A few dressed operators in place of all of T1 and T2: 9 electrons in 7 orbitals of the radical CC1([O])CC1

The radical C₄H₇O (SMILES CC1([O])CC1, with its heavy atoms numbered from the left). Bond lengths in Å: C2–C5 1.60; C5–H12 1.08. We keep 9 electrons in 7 localized ROHF/6-31G orbitals of the doublet, and freeze the other 30. Filled in the mean field: 1 = sp(O), 2 = σ(C5–H12), 3 = σ(C2–C5), 4 = p(O). Half filled: 5 = pz(O). Empty: 6 = σ*(C2–C5), 7 = σ*(C5–H12).

H = Σ h_pq E_pq + ½ Σ (pq|rs)(E_pq E_rs − δ_qr E_ps), where E_pq = a_p†a_q + b_p†b_q, and a and b annihilate up and down electrons. Our bounds are for this finite model, defined by these rounded integrals, with h_pq = h_qp, (pq|rs) = (qp|rs) = (rs|pq) and all others zero. Repulsion integrals under 12 were replaced by their mean field. All energies are in millihartree.
h11 = −4614, h22 = −3018, h33 = −3555, h44 = −4232, h55 = −3962, h66 = −2765, h77 = −2105, h12 = 1, h13 = 10, h16 = −16, h23 = −116, h24 = −10, h25 = −119, h26 = 61, h27 = −250, h34 = 49, h35 = 337, h36 = −45, h37 = −36, h46 = −100, h47 = 12, h56 = −189, h57 = 25, h67 = 7
(11|11) = 880, (11|22) = 164, (11|33) = 299, (11|44) = 722, (11|55) = 651, (11|66) = 280, (11|77) = 165, (22|22) = 692, (22|33) = 370, (22|44) = 180, (22|55) = 212, (22|66) = 404, (22|77) = 644, (33|33) = 572, (33|44) = 329, (33|55) = 354, (33|66) = 554, (33|77) = 368, (44|44) = 761, (44|55) = 618, (44|66) = 311, (44|77) = 181, (55|55) = 623, (55|66) = 335, (55|77) = 212, (66|66) = 581, (66|77) = 404, (77|77) = 649
(14|14) = 112, (15|15) = 100, (23|23) = 16, (26|26) = 23, (27|27) = 158, (35|35) = 58, (36|36) = 136, (37|37) = 13, (45|45) = 32, (56|56) = 29, (67|67) = 20
(11|16) = 16, (11|25) = 25, (11|27) = 18, (11|35) = −123, (11|36) = 28, (11|46) = 54, (11|56) = 81, (11|57) = −14, (22|23) = 19, (22|25) = −23, (22|35) = 66, (22|36) = −91, (22|37) = 18, (22|46) = −20, (22|56) = −54, (22|57) = 14, (33|23) = 21, (33|25) = 12, (33|26) = −31, (33|27) = 77, (33|35) = 64, (33|36) = 33, (33|46) = −18, (44|25) = 23, (44|27) = 22, (44|35) = −108, (44|36) = 40, (44|46) = 50, (44|47) = −12, (44|56) = 70, (44|57) = −13, (55|25) = 23, (55|27) = 28, (55|35) = −98, (55|36) = 28, (55|46) = 34, (55|56) = 64, (55|57) = −12, (66|23) = 16, (66|26) = −24, (66|27) = 93, (66|35) = 68, (66|36) = 22, (66|46) = −23, (66|56) = −20, (77|23) = 12, (77|25) = −23, (77|35) = 64, (77|36) = −93, (77|37) = 13, (77|46) = −20, (77|56) = −54, (77|57) = 13
(13|15) = −27, (14|16) = 16, (15|16) = 18, (23|26) = −18, (23|37) = 12, (23|67) = −14, (26|37) = −13, (26|67) = 18, (27|35) = 18, (27|36) = −36, (27|56) = −18, (27|57) = −12, (35|36) = −14, (35|46) = −17, (35|56) = −29, (36|56) = 43, (37|67) = −15

Can we bound the energy E of the lowest doublet to within 0.3 with a few well-chosen sums of cubic operators? The variational 2-RDM (two-electron reduced density matrix) lower bound, or bootstrap, is a semidefinite program. Its unknowns are the one- and two-body moments (expectation values), and it minimizes ⟨H⟩ under conditions that the true state meets. The moments that it finds, the minimizer, need not be those of any state. They can be taken real, and averaged over spin rotations. For an open shell, averaging over rotations makes the program smaller but the bound weaker. We start with the sum rules ⟨N⟩ = 9, ⟨E_pq N⟩ = 9⟨E_pq⟩ and ⟨S²⟩ = ¾, and with ⟨O†O⟩ ≥ 0 for every O that removes two electrons (the P condition), adds two (Q) or moves one (G). The three-index conditions T1 and T2 are large, so we impose them only on a few chosen operators, such as eigenvectors of their matrices at the current minimizer. Each can give a separate inequality, or a row of a small matrix, which covers their combinations too. At each step we try further conditions, shortlist them by their results, and from that list keep the cheapest that meets the target, or else the cheapest that gains at least nine tenths as much as the best.

For orbital 1, say, α1 = a1†a1, β1 = b1†b1, α1′ = 1 − α1, n1 = E11, m1 = 2 − n1, q1 = n1 − 1, S1 is its spin, and z1, s1 and d1 project on zero, single and double occupation. A configuration lists the number of electrons in each orbital. The upper bound comes from a trial state, here the lowest doublet eigenvector, at −20448.809. Its main configurations, with their weights rounded down, are 2222100 97.6%, 2202120 0.79%, 2022102 0.73%, 2212110 0.31%, 2211210 0.12%, 2212020 0.12%. Numbers are computed in floating point unless they are called proved. Proved bounds are rounded outwards. Unproved energies and gains can be off by 1 in their last digit, as we round them so that they add up. Working uses the printed numbers, an expectation value given without working uses the unrounded moments, and a 0 may be a small number rounded.

Step 1. P, Q and G give −20452.430, which leaves a gap of 3.621. We show a few of the moments, rounded, in units of 10⁻⁴. We mostly pick ones that differ a lot from the trial state's, or that a test below depends on.
moment | meaning | trial state | minimizer
m4 | holes in p(O) | 15 | 77
q5 | excess electrons in pz(O) | −1 | 63
s5 | pz(O) singly occupied | 9963 | 9894
S2·S5 | spin correlation of σ(C5–H12) and pz(O) | 0 | 33
S5·S7 | spin correlation of pz(O) and σ*(C5–H12) | 0 | 37
E63² | a pair from σ(C2–C5) to σ*(C2–C5) | −1777 | −1870
E72E63 | electrons from σ(C5–H12) to σ*(C5–H12) and from σ(C2–C5) to σ*(C2–C5) | 502 | 656
Against the trial state, the minimizer changes the terms of H that move no electrons by +5.69. Among the others, it saves most on moving two electrons from σ(C5–H12) and σ(C2–C5) to σ*(C2–C5) and σ*(C5–H12) (−1.43), then a pair from σ(C2–C5) to σ*(C2–C5) (−1.26), then an electron from σ(C2–C5) to σ*(C2–C5) (−1.17).

Erdahl's T1 condition is ⟨O†O + OO†⟩ ≥ 0 for any sum O of products of three annihilators. The three-body terms cancel. T2 is like T1, but for products of a creator followed by two annihilators.
We count one eigenvector for each spin multiplet, and mark the quartets with a star. T1's lowest eigenvalues are −54, −29*, −29, −27, −23, −19, −16, −14, −12, −10, −7.0, −6.5, −5.1. T2's lowest eigenvalues are −56, −56, −51, −51, −47, −47*, −43, −39, −36, −35, −34*, −33, −32.

To find the numbered tests, we scan thousands of simple three-index inequalities at the minimizer, and pick a few that it breaks, favouring short ones with a large estimated gain.

(1) This tests the spins and occupations of σ(C5–H12), pz(O) and σ*(C5–H12) with the T2 operators u = b2†a2b5 and v = b7†b5a7, writing (u,v) for ⟨u†v + vu†⟩.
(u,u) = ⟨α2β2′β5 + α2′β2β5′⟩ = ⟨½ m2 − z2 − ⅔ S2·S5⟩ = ½(189) − 88 − ⅔(33) = −15.5, which is already impossible
(v,v) = ⟨β5α7β7′ + β5′α7′β7⟩ = ⟨½ n7 − d7 − ⅔ S5·S7⟩ = ½(189) − 86 − ⅔(37) ≈ −16.2, which is already impossible
(u,v) = ⟨a2†b7†b2a7⟩ = ⟨−⅔ S2·S7⟩ = −⅔(−10) ≈ 6.7
For O = u − v, (O,O) = −15.5 + (−16.2) − 2(6.7) ≈ −45, which is impossible. The trial state gives 5.8.

T2′ extends T2 by letting each of its two squares add its own single annihilators, on any of the same orbitals, to O. Three sets in braces give the orbitals for each of O's three factors. Eigenvectors halfway to the trial state are taken at the mean of its moments and the minimizer's.
A condition's cost is its number of Lagrange multipliers: one for an equation or inequality, and r(r + 1)/2 for each spin block with r rows, which makes 3724 for P, Q and G. Its gain is the rise in the bound when we add it and solve again.
condition | cost | gain
lowest T1 eigenvector | 1 | 0.296
(1) with any coefficients | 3 | 0.211
11 lowest T1 eigenvectors as separate inequalities | 11 | 0.765
11 lowest T2 eigenvectors as separate inequalities | 11 | 0.953
11 lowest T2 eigenvectors as one matrix | 48 | 1.124
11 lowest T2 eigenvectors halfway to the trial state as one matrix | 48 | 1.608
11 lowest T1 eigenvectors as one matrix | 56 | 1.175
22 lowest T2 eigenvectors as one matrix | 168 | 1.639
22 lowest T1 eigenvectors as one matrix | 196 | 1.520
T2′ on the commutators [H, a_p] | 231 | 0.000
T1 on {6,7}{2,6,7}{2,3,5,7} | 328 | 1.199
We keep the 11 lowest T2 eigenvectors halfway to the trial state as one matrix, and the gap falls to 2.013.

Step 2.
moment | meaning | trial state | minimizer
m4 | holes in p(O) | 15 | 78
q5 | excess electrons in pz(O) | −1 | 64
z2 | σ(C5–H12) empty | 76 | 83
E32E76 | electrons from σ(C5–H12) to σ(C2–C5) and from σ*(C2–C5) to σ*(C5–H12) | 108 | 148
E62E73 | electrons from σ(C5–H12) to σ*(C2–C5) and from σ(C2–C5) to σ*(C5–H12) | 77 | 236

T1's lowest eigenvalues are −28, −20, −19, −15, −15*, −13, −13, −11, −8.5, −8.3, −6.9, −5.3, −4.5*. T2's lowest eigenvalues are −40, −36, −30, −30, −27, −26, −26, −23*, −23, −22, −21, −20, −19. The lowest eigenvector of T2 begins 0.40 b5†b6b3 − 0.38 a6†b6a5 + 0.35 a5†a6b3 − 0.22 b2†b6b3 − 0.22 b6†b6b5. These terms carry 52% of its weight, and on their own give ⟨O†O + OO†⟩ = 16, so the small terms are what makes it negative.

(2) This tests the amplitude for moving two electrons from σ(C5–H12) and σ*(C2–C5) to σ(C2–C5) and σ*(C5–H12) with the T2 operators u = b2†a2a7 and v = b3†a2a6.
(u,u) = ⟨α2β2′α7 + α2′β2α7′⟩ = ⟨½ m2 − z2 + ⅔ S2·S7⟩ = ½(179) − 83 + ⅔(−9) = 0.5
(v,v) = ⟨α2β3′α6 + α2′β3α6′⟩ = ⟨½ m2 − ¼ m2m3 − ¼ m2n6 + ¼ m3n6 + ⅓ S2·S3 + ⅓ S2·S6 + ⅓ S3·S6⟩ = ½(179) − ¼(75) − ¼(78) + ¼(438) + ⅓(−12) + ⅓(6) + ⅓(6) ≈ 161
(u,v) = ⟨−a7†b3†b2a6⟩ = ⟨−⅓ E32E76 − ⅙ E72E36⟩ = −⅓(148) − ⅙(−110) = −31
For O = 5u + v, (O,O) = 25(0.5) + 161 + 10(−31) = −136.5, which is impossible. The trial state gives 59. Mixing in 136.5/195.5 ≈ 70% of the trial state would repair it, so alone it can close at most that much of the gap.

condition | cost | gain
(2) alone | 1 | 0.086
11 lowest T1 eigenvectors as separate inequalities | 11 | 0.227
11 lowest T2 eigenvectors as separate inequalities | 11 | 0.267
11 lowest T1 eigenvectors halfway to the trial state as one matrix | 48 | 0.579
11 lowest T1 eigenvectors as one matrix | 56 | 0.434
11 lowest T2 eigenvectors as one matrix | 56 | 0.388
11 lowest T2 eigenvectors halfway to the trial state as one matrix | 56 | 0.546
22 lowest T1 eigenvectors as one matrix | 168 | 0.577
11 lowest T2 eigenvectors in one matrix with those kept | 196 | 0.520
T1 on {6,7}{2,3,5}{2,5,6} | 370 | 0.491
We keep the 11 lowest T1 eigenvectors halfway to the trial state as one matrix, and the gap falls to 1.434.

Step 3.
moment | meaning | trial state | minimizer
m4 | holes in p(O) | 15 | 56
q5 | excess electrons in pz(O) | −1 | 40
m2n7 | holes in σ(C5–H12) times electrons in σ*(C5–H12) | 316 | 331
n6n7 | electrons in σ*(C2–C5) times electrons in σ*(C5–H12) | 16 | 56
E62E73 | electrons from σ(C5–H12) to σ*(C2–C5) and from σ(C2–C5) to σ*(C5–H12) | 77 | 163

T1's lowest eigenvalues are −13, −13, −10, −9.8, −7.8, −7.2, −6.7, −6.4*, −5.0, −3.9, −3.6*, −3.3, −2.7. T2's lowest eigenvalues are −30, −30, −22, −19, −18, −17, −17, −16, −15, −14, −13, −13, −12. The lowest eigenvector of T2 begins 0.45 b7†b7b2 + 0.41 a7†a7b2 + 0.38 a2†b2a2 + 0.30 a4†a4b2 + 0.21 b4†b4b2. These terms carry 65% of its weight, and on their own give ⟨O†O + OO†⟩ = 309.

(3) This tests the amplitude for moving two electrons from σ(C5–H12) and σ*(C2–C5) to σ(C2–C5) and σ*(C5–H12) with the T2 operators u = a6†a2a7, v = b3†a2b2 and w = b7†a2b6.
(u,u) = ⟨α2α6′α7 + α2′α6α7′⟩ = ⟨½ n7 + ¼ m2n6 − ¼ m2n7 − ¼ n6n7 − ⅓ S2·S6 + ⅓ S2·S7 − ⅓ S6·S7⟩ = 0
(v,v) = ⟨α2β2β3′ + α2′β2′β3⟩ = ⟨½ m3 + z2 − ½ m2m3⟩ = 182
(w,w) = ⟨α2β6β7′ + α2′β6′β7⟩ = ⟨½ n6 − ¼ m2n6 + ¼ m2n7 − ¼ n6n7 − ⅓ S2·S6 + ⅓ S2·S7 − ⅓ S6·S7⟩ = 187
(u,v) = ⟨a7†b3†b2a6⟩ = ⟨⅓ E32E76 + ⅙ E72E36⟩ = 27
(u,w) = ⟨a7†b7†b6a6⟩ = ⟨½ E76²⟩ = 22
(v,w) = ⟨b2†b7†b6b3⟩ = ⟨⅙ E23E76 − ⅙ E73E26⟩ = 3
For O = 8u − v − w, (O,O) = 64(0) + 182 + 187 − 16(27) − 16(22) + 2(3) = −409, which is impossible. The trial state gives 137.

To search for good orbitals for a type of condition, we estimate the gains of many choices, solve with up to three of the most promising, and list the best. Other candidates may just take the orbitals of a numbered test. In all we solve with 11 conditions, and list 10.
condition | cost | gain
lowest T1 eigenvector | 1 | 0.051
(3) with any coefficients | 6 | 0.084
11 lowest T1 eigenvectors as separate inequalities | 11 | 0.100
11 lowest T2 eigenvectors as separate inequalities | 11 | 0.098
22 lowest T2 eigenvectors as separate inequalities | 22 | 0.126
11 lowest T1 eigenvectors as one matrix | 48 | 0.233
11 lowest T2 eigenvectors as one matrix | 66 | 0.225
11 lowest T1 eigenvectors in one matrix with those kept | 181 | 0.342
11 lowest T2 eigenvectors in one matrix with those kept | 213 | 0.312
T1 on {2}{3,6,7}{2,3,4,5,6,7} | 345 | 0.274
We keep the 11 lowest T1 eigenvectors in one matrix with those kept, and the gap falls to 1.092.

Step 4.
moment | meaning | trial state | minimizer
m4 | holes in p(O) | 15 | 40
q5 | excess electrons in pz(O) | −1 | 24
m2n7 | holes in σ(C5–H12) times electrons in σ*(C5–H12) | 316 | 329
E32² | a pair from σ(C5–H12) to σ(C2–C5) | 26 | 34
E72² | a pair from σ(C5–H12) to σ*(C5–H12) | −1724 | −1747
Against the trial state, the minimizer changes the terms of H that move no electrons by +1.44. Among the others, it saves most on moving a pair from σ(C5–H12) to σ*(C5–H12) (−0.36), then a pair from σ(C2–C5) to σ*(C2–C5) (−0.36), then an electron from σ(C2–C5) to σ*(C2–C5) (−0.28).

T1's lowest eigenvalues are −7.9, −5.7, −4.4, −3.7, −3.0, −2.6*, −2.5, −2.4, −2.0, −1.5, −1.5*, −1.3, −1.2. T2's lowest eigenvalues are −12, −10, −9.7, −9.5, −8.5, −7.9, −7.5, −7.4, −6.7, −6.5, −6.3, −6.2*, −6.0. The lowest eigenvector of T2 begins 0.39 b5†b6b3 + 0.28 a5†a6b3 + 0.27 a2†a6b3 − 0.22 a2†b6a3 + 0.19 a6†a6b3. These terms carry 39% of its weight, and on their own give ⟨O†O + OO†⟩ = 11.

(4) This tests the amplitude for moving a pair from σ(C5–H12) to σ(C2–C5) with the T1 operators u = a2b2a7 and v = a3b3a7.
(u,u) = ⟨α2β2α7 + α2′β2′α7′⟩ = ⟨½ n7 + z2 − ½ m2n7⟩ = ½(172) + 79 − ½(329) = 0.5
(v,v) = ⟨α3β3α7 + α3′β3′α7′⟩ = ⟨½ n7 + z3 − ½ m3n7⟩ = ½(172) + 85 − ½(29) = 156.5
(u,v) = ⟨a3†b3†b2a2⟩ = ⟨½ E32²⟩ = ½(34) = 17
For O = 10u − v, (O,O) = 100(0.5) + 156.5 − 20(17) = −133.5, which is impossible. The trial state gives 23.1. So alone it can close at most 133.5/156.6 ≈ 85% of the gap.

We solve with 11 conditions, and list 10.
condition | cost | gain
(4) alone | 1 | 0.018
11 lowest T1 eigenvectors as separate inequalities | 11 | 0.064
11 lowest T2 eigenvectors as separate inequalities | 11 | 0.090
11 lowest T1 eigenvectors as one matrix | 48 | 0.113
11 lowest T1 eigenvectors halfway to the trial state as one matrix | 48 | 0.152
11 lowest T2 eigenvectors as one matrix | 66 | 0.158
11 lowest T2 eigenvectors halfway to the trial state as one matrix | 66 | 0.238
11 lowest T2 eigenvectors in one matrix with those kept | 213 | 0.230
T2 on {2,3,6,7}†{7}{2,3,7} | 246 | 0.051
11 lowest T1 eigenvectors in one matrix with those kept | 399 | 0.227
We keep the 11 lowest T2 eigenvectors halfway to the trial state as one matrix, and the gap falls to 0.854.

Step 5. The unit is now 10⁻⁵.
moment | meaning | trial state | minimizer
m4 | holes in p(O) | 145 | 576
q5 | excess electrons in pz(O) | −10 | 430
z1 | sp(O) empty | 10 | 15
S1·S3 | spin correlation of sp(O) and σ(C2–C5) | 0 | 5
E72² | a pair from σ(C5–H12) to σ*(C5–H12) | −17244 | −17460

T1's lowest eigenvalues are −51, −41, −31, −27, −23, −18*, −16, −15*, −12, −11, −9.9, −8.8*, −6.7. T2's lowest eigenvalues are −75, −63, −60, −55, −53, −52, −49, −48, −45, −42, −39, −35, −33*. The lowest eigenvector of T2 begins 0.34 b5†b6b3 + 0.32 a5†a6b3 + 0.26 a6†b6a5 + 0.21 b6†b6b5 + 0.20 b6†b6b3. These terms carry 37% of its weight, and on their own give ⟨O†O + OO†⟩ = 190.

(5) This tests the spins and occupations of sp(O) and σ(C2–C5) with the T2′ operators u = a1E13 and v = m1a3.
(u,u) = ⟨m1 − z1 − 2 S1·S3⟩ = 32 − 15 − 2(5) = 7
(v,v) = ⟨m1 + 2 z1⟩ = 32 + 2(15) = 62
(u,v) = ⟨½ m1 + z1⟩ = ½(32) + 15 = 31
For O = 2u − v, (O,O) = 4(7) + 62 − 4(31) = −34, which is impossible. The trial state gives 0.6.

We solve with 11 conditions, and list 10.
condition | cost | gain
(5) alone | 1 | 0.003
11 lowest T1 eigenvectors as separate inequalities | 11 | 0.054
11 lowest T2 eigenvectors as separate inequalities | 11 | 0.089
22 lowest T2 eigenvectors as separate inequalities | 22 | 0.096
11 lowest T1 eigenvectors as one matrix | 48 | 0.083
11 lowest T2 eigenvectors as one matrix | 66 | 0.130
16 lowest T1 eigenvectors as one matrix | 88 | 0.108
T1 on {7}{2,6,7}{2,3,4,5,6} | 259 | 0.067
11 lowest T1 eigenvectors in one matrix with those kept | 399 | 0.145
11 lowest T2 eigenvectors in one matrix with those kept | 499 | 0.261
We keep the 11 lowest T2 eigenvectors in one matrix with those kept, and the gap falls to 0.593.

Step 6.
moment | meaning | trial state | minimizer
m4 | holes in p(O) | 145 | 332
q5 | excess electrons in pz(O) | −10 | 181
m2n7 | holes in σ(C5–H12) times electrons in σ*(C5–H12) | 3161 | 3249
E72² | a pair from σ(C5–H12) to σ*(C5–H12) | −17244 | −17410
E52n7 | an electron from σ(C5–H12) to pz(O), times electrons in σ*(C5–H12) | 151 | 185

T1's lowest eigenvalues are −20, −16, −14, −9.8, −9.6, −8.0, −5.0, −4.7*, −4.2*, −3.3, −2.7, −1.8*. T2's lowest eigenvalues are −32, −30, −27, −26, −24, −23, −22, −21, −18*, −18, −17, −16, −14. The lowest eigenvector of T2 begins 0.33 a3†a5b3 − 0.25 a3†b3a3 − 0.21 a3†b5a3 + 0.21 a7†b7a6 − 0.19 a3†b7a2. These terms carry 30% of its weight, and on their own give ⟨O†O + OO†⟩ = 10536.

(6) This tests the amplitude for moving a pair from σ(C5–H12) to σ(C2–C5) with the T1 operators u = a2b2a7, v = a2a5b7 and w = a3b3a7.
(u,u) = ⟨α2β2α7 + α2′β2′α7′⟩ = ⟨½ n7 + z2 − ½ m2n7⟩ = ½(1707) + 773 − ½(3249) = 2
(v,v) = ⟨α2α5β7 + α2′α5′β7′⟩ = ⟨¼ m2 + ¼ n7 − ¼ m2q5 − ¼ m2n7 + ¼ q5n7 + ⅓ S2·S5 − ⅓ S2·S7 − ⅓ S5·S7⟩ = ¼(1713) + ¼(1707) − ¼(20) − ¼(3249) + ¼(10) + ⅓(7) − ⅓(−80) − ⅓(−6) ≈ 71
(w,w) = ⟨α3β3α7 + α3′β3′α7′⟩ = ⟨½ n7 + z3 − ½ m3n7⟩ = ½(1707) + 835 − ½(185) = 1596
(u,v) = ⟨−a5†b7†b2a7⟩ = ⟨−⅙ E52n7 − ⅓ E72E57⟩ = −⅙(185) − ⅓(−61) = −10.5
(u,w) = ⟨a3†b3†b2a2⟩ = ⟨½ E32²⟩ = ½(258) = 129
(v,w) = 0
For O = 11u + v − w, (O,O) = 121(2) + 71 + 1596 + 22(−10.5) − 22(129) − 2(0) = −1160, which is impossible. The trial state gives 268. So alone it can close at most 1160/1428 ≈ 81% of the gap.

condition | cost | gain
(6) alone | 1 | 0.010
11 lowest T1 eigenvectors as separate inequalities | 11 | 0.027
11 lowest T2 eigenvectors as separate inequalities | 11 | 0.048
11 lowest T1 eigenvectors as one matrix | 48 | 0.063
12 lowest T1 eigenvectors as one matrix | 51 | 0.064
11 lowest T2 eigenvectors as one matrix | 56 | 0.061
T2 on {2,5,6,7}†{7}{2,3} | 172 | 0.009
22 lowest T2 eigenvectors as one matrix | 181 | 0.089
11 lowest T1 eigenvectors in one matrix with those kept | 399 | 0.087
11 lowest T2 eigenvectors in one matrix with those kept | 867 | 0.130
We keep the 11 lowest T2 eigenvectors in one matrix with those kept, and the gap falls to 0.463.

We stop here, at our limit of six steps.

These six additions cost 1709, and fall short of the target. Leaving out each addition in turn would lose 0.000, 0.000, 0.031, 0.000, 0.000 and 0.130. For comparison, P, Q and G would leave 0.806 with all of T1 at a cost of 6958, or 0.045 with all of T2′ at a cost of 74781.

For the member of the multiplet with Sz = S, which S₊ annihilates, instead of the average over rotations, P, Q and G alone would cost 10675 and leave an energy gap of 1.478.

For the conditions that we kept, the Lagrange multipliers write H as a constant plus terms with nonnegative expectation values (a sum-of-squares certificate, too long to print). Rounding them and the trial state, checking in exact arithmetic and rounding the result outwards proves −20449.273 ≤ E ≤ −20448.809.
Evaluating the certificate in the trial state shows where the remaining gap is, rounded so as to add up: 0.005 in P, 0.026 in Q, 0.146 in G, 0.048 in step 3's addition and 0.238 in step 6's addition. The other conditions have under 0.001 each.